# A lower bound from local energies: 5 electrons in 5 orbitals of the radical [CH2]C=[SiH2] with its Si–H8 bond stretched to 1.85 Å

The radical C₂H₅Si (SMILES [CH2]C=[SiH2], with its heavy atoms numbered from the left), with its Si–H8 bond stretched from 1.45 to 1.85 Å. Bond lengths in Å: C2–Si 1.82. We keep 5 electrons in 5 atom-centred combinations of ROHF/cc-pVDZ orbitals of the doublet, and freeze the other 26. They are 1 = sp(C2→Si), 2 = sp(Si→C2), 3 = sp(Si→H8), 4 = s(H8), 5 = p(Si). Only the Coulomb integrals (pp|qq) and the larger exchange integrals (pq|pq) are kept, and the mean field of the others is included in h. Off-diagonal elements of h that are smaller than 30 millihartree are dropped.

H = Σ h_pq E_pq + ½ Σ (pq|rs) (E_pq E_rs − δ_qr E_ps), where E_pq = a†_p↑ a_q↑ + a†_p↓ a_q↓. It is defined by these rounded integrals, in units of 5 millihartree, with h_pq = h_qp and (pq|rs) = (qp|rs) = (rs|pq). Any others are zero.
h11 = −353, h22 = −318, h33 = −322, h44 = −298, h55 = −276, h12 = −65, h23 = −17, h34 = −38
(11|11) = 157, (11|22) = 82, (11|33) = 54, (11|44) = 38, (11|55) = 56, (22|22) = 94, (22|33) = 74, (22|44) = 48, (22|55) = 67, (33|33) = 96, (33|44) = 70, (33|55) = 66, (44|44) = 142, (44|55) = 46, (55|55) = 65
(23|23) = 8, (25|25) = 7, (35|35) = 7

Proved bounds are rounded outwards, and the gaps between them come from the printed numbers. Means, estimates and other approximate numbers below are rounded one at a time, so a list of them can miss its exact total in the last digit, and one that shows as zero may just be small. The bounds and gains that are used to compare choices come from unrounded coefficients, so a proof with rounded ones can differ from them. Choices that are combined are tuned again together, so their gains do not simply add.

The aim is to bound the lowest energy E with three up and two down electrons from below, using only a guess at the sizes of the ground state's amplitudes.

## A trial state

For an upper bound use a Gutzwiller state ψ. Start from the determinant with these molecular orbitals, given as unnormalized combinations of orbitals 1 to 5:
two electrons in each of (50, 34, 2, −3, 0) and (−1, 4, 34, 50, 0)
one up electron in (0, 0, 0, 0, 1)
Expand it in occupations of the original orbitals, and multiply each term by g_p for every doubly occupied p, with g = (0.7, 1, 1, 0.55, 1).
Let z1 be the number of electrons in orbital 1 minus one, m1 its up electrons minus its down electrons, and so on. Summing exactly over the determinants of ψ gives, after rounding,
⟨z⟩ ≈ (0.17, −0.17, −0.07, 0.06, 0.00)
⟨z²⟩ ≈ (0.43, 0.43, 0.36, 0.36, 0.00)
The off-diagonal elements of h contribute −201.48 to its energy and the rest of H −946.72, both rounded up, so E ≤ −1148.20.

## One square for each pair of determinants

Choose any positive number u_I for each determinant I. If H connects I and J by the element t, take the vector v = u_J |I⟩ ± u_I |J⟩, with the sign of t. The nonnegative operator |t| v v†/(u_I u_J) has that same element, and has |t| u_J/u_I and |t| u_I/u_J on its diagonal. Subtracting one of these for every such pair leaves a diagonal operator, with the values
e_I = H_II − Σ_J |H_IJ| u_J/u_I, summed over J ≠ I.
So E is at least the lowest of these local energies, which is Barta's inequality. The off-diagonal elements of H are the h_pq, for an electron that moves between p and q, and the exchange integrals (pq|pq), for two opposite spins that change places or a pair that moves. Measure the local energies from −988, the lowest H_II, and write a determinant by what each orbital holds.

Taking every u = 1 gives Gershgorin's bound.

The lowest local energies are those of these determinants, and of any with the same sum:
|20↑↓↑⟩: 14 − 2·65 − 2·38 − 17 = −209
|↑↓↑↓↑⟩: 15 − 2·65 − 2·38 − 2·17 − 8 − 7 = −240
|20↓↑↑⟩: 21 − 2·65 − 2·38 − 17 − 7 = −209
So E ≥ −988 − 240 = −1228. The mean local energy, weighted by u², is about −77.88.
That mean is the energy of u itself when the signs are ignored, so no choice of u can give a bound above it.

## Improving the guess

Raising u for a determinant raises its own local energy and lowers its neighbours'. So u should grow where the local energy is lowest. Take u to be a product of factors g^f, like a Jastrow factor, where each f is a simple function of the occupations. These are the families to try:
- each orbital's charge: z1, z2, z3, z4, z5
- Gutzwiller factors: z1², z2², z3², z4², z5²
- each orbital's spin: m1, m2, m3, m4, m5
- spins across the strong hops: m1 m2, m3 m4
- charges across the strong hops: z1 z2, z3 z4
- both ends of a strong hop charged: z1² z2², z3² z4²
- other pairs of charges: z1 z3, z1 z5, z2 z3, z2 z5, z3 z5
- other coupled spins: m2 m3, m2 m5, m3 m5
A family is promising if it accounts for much of the variation in the local energy. So each round shows the share of its variance, weighted by u², that a least-squares fit gains from the family. But the bound depends only on the lowest local energies, so a family helps only if it tells those determinants from their neighbours. The last column is the lowest local energy with that family added, when all the g are tuned to make it highest (computed, not proved). We take the best by that column, for up to four rounds. After each choice we tune the g with a preference for values near 1, round them, and then adjust them in steps of 0.01 to raise the bound. That preference, as well as the rounding, can leave the bound below the value in the table.

## Round 1

| family | share of the variance | lowest local energy |
| --- | --- | --- |
| each orbital's charge | 8% | −240.0 |
| Gutzwiller factors | 25% | −211.9 |
| each orbital's spin | 5% | −233.8 |
| spins across the strong hops | 31% | −205.6 |
| charges across the strong hops | 31% | −218.0 |
| both ends of a strong hop charged | 3% | −216.4 |
| other pairs of charges | 26% | −219.3 |
| other coupled spins | 1% | −222.4 |

Take spins across the strong hops. Tuning, rounding and adjusting the g gives
u = 0.92^(m1 m2) · 0.84^(m3 m4)

The lowest local energies are those of these determinants, and of any with the same sum, where the ratios are shown rounded:
|20↑↓↑⟩: 14 − 130·1.08696 − 93·0.84000 ≈ −205.42
|↑↓↑↓↑⟩: 15 − 130·0.920 − 76·0.840 − 34·0.773 − 7·0.846 − 8·0.597 ≈ −205.42
|2020↑⟩: 68 − 130·1.08696 − 76·1.19048 − 42·1.00000 ≈ −205.78
So E ≥ −988 − 205.79 = −1193.79. The mean local energy, weighted by u², is about −85.58.

## Round 2

| family | share of the variance | lowest local energy |
| --- | --- | --- |
| each orbital's charge | 8% | −191.7 |
| Gutzwiller factors | 14% | −192.7 |
| each orbital's spin | 2% | −203.3 |
| charges across the strong hops | 39% | −183.9 |
| both ends of a strong hop charged | 0% | −185.6 |
| other pairs of charges | 22% | −189.2 |
| other coupled spins | 1% | −200.6 |

Take charges across the strong hops. Tuning, rounding and adjusting the g gives
u = 0.57^(m1 m2) · 0.58^(m3 m4) · 0.59^(z1 z2) · 0.76^(z3 z4)

The lowest local energies are those of these determinants, and of any with the same sum, where the ratios are shown rounded:
|↓↑↑↓↑⟩: 0 − 130·0.96610 − 76·0.76316 ≈ −183.59
|20↑↓↑⟩: 14 − 130·1.03509 − 76·0.76316 − 17·0.34220 ≈ −184.38
|↓↑02↑⟩: 49 − 130·0.9661 − 76·1.3103 − 17·0.4332 ≈ −183.54
So E ≥ −988 − 184.38 = −1172.38. The mean local energy, weighted by u², is about −125.15.

## Round 3

| family | share of the variance | lowest local energy |
| --- | --- | --- |
| each orbital's charge | 21% | −173.5 |
| Gutzwiller factors | 20% | −182.1 |
| each orbital's spin | 2% | −181.6 |
| both ends of a strong hop charged | 2% | −183.9 |
| other pairs of charges | 5% | −182.7 |
| other coupled spins | 1% | −181.9 |

Take each orbital's charge. Tuning, rounding and adjusting the g gives
u = 0.58^(m1 m2) · 0.59^(m3 m4) · 0.66^(z1 z2) · 0.77^(z3 z4) · 1.1^(z1) · 0.92^(z2) · 0.99^(z3)

The lowest local energies are those of these determinants, and of any with the same sum, where the ratios are shown rounded:
|↓↑↑↓↑⟩: 0 − 65·1.0507 − 65·0.7350 − 38·0.7740 − 38·0.7586 ≈ −174.31
|↓↑↓↑↑⟩: 15 − 65·1.0507 − 65·0.7350 − 38·0.7740 − 38·0.7586 − 17·0.3682 − 17·0.3180 − 7·0.3481 − 8·0.1171 ≈ −174.35
|↑↓↑↓↑⟩: 15 − 65·1.0507 − 65·0.7350 − 38·0.7740 − 38·0.7586 − 17·0.3682 − 17·0.3180 − 7·0.3364 − 8·0.1171 ≈ −174.27
So E ≥ −988 − 174.35 = −1162.35. The mean local energy, weighted by u², is about −126.41.

## Round 4

| family | share of the variance | lowest local energy |
| --- | --- | --- |
| Gutzwiller factors | 24% | −169.2 |
| each orbital's spin | 2% | −171.8 |
| both ends of a strong hop charged | 2% | −173.0 |
| other pairs of charges | 6% | −168.2 |
| other coupled spins | 1% | −171.9 |

Take other pairs of charges. Tuning, rounding and adjusting the g gives
u = 0.57^(m1 m2) · 0.56^(m3 m4) · 0.67^(z1 z2) · 0.77^(z3 z4) · 1.15^(z1) · 0.92^(z2) · 0.96^(z3) · 1.02^(z4) · 0.96^(z5) · 1.38^(z1 z3) · 0.98^(z1 z5) · 1.3^(z2 z3) · 1.16^(z3 z5)

The lowest local energies are those of these determinants, and of any with the same sum, where the ratios are shown rounded:
|↓↑02↑⟩: 49 − 76·1.2941 − 65·1.0018 − 65·0.7225 − 17·0.4580 ≈ −169.22
|↓↑20↑⟩: 64 − 76·1.46094 − 65·1.12887 − 65·0.64114 − 17·0.42061 ≈ −169.23
|2002↑⟩: 65 − 130·0.9982 − 76·1.3738 ≈ −169.17
So E ≥ −988 − 169.24 = −1157.24. The mean local energy, weighted by u², is about −128.85.

## Where the slack is

The bound is about 9.04 below the upper bound. In ψ the squares account for 4.25 of that, and local energies above the lowest for 4.79. A perfect u would give about −1149.39 (computed, not proved), which is the lowest energy if every off-diagonal element of H is made negative. The rest of the way to E is the price of ignoring the signs, which can't all be favourable around every loop of moves.

## Result

So −1157.24 ≤ E ≤ −1148.20 is proved for this Hamiltonian. The window is 9.04 wide (about 45 millihartree). Diagonalizing in floating point gives E ≈ −1149.03, which isn't part of the proof.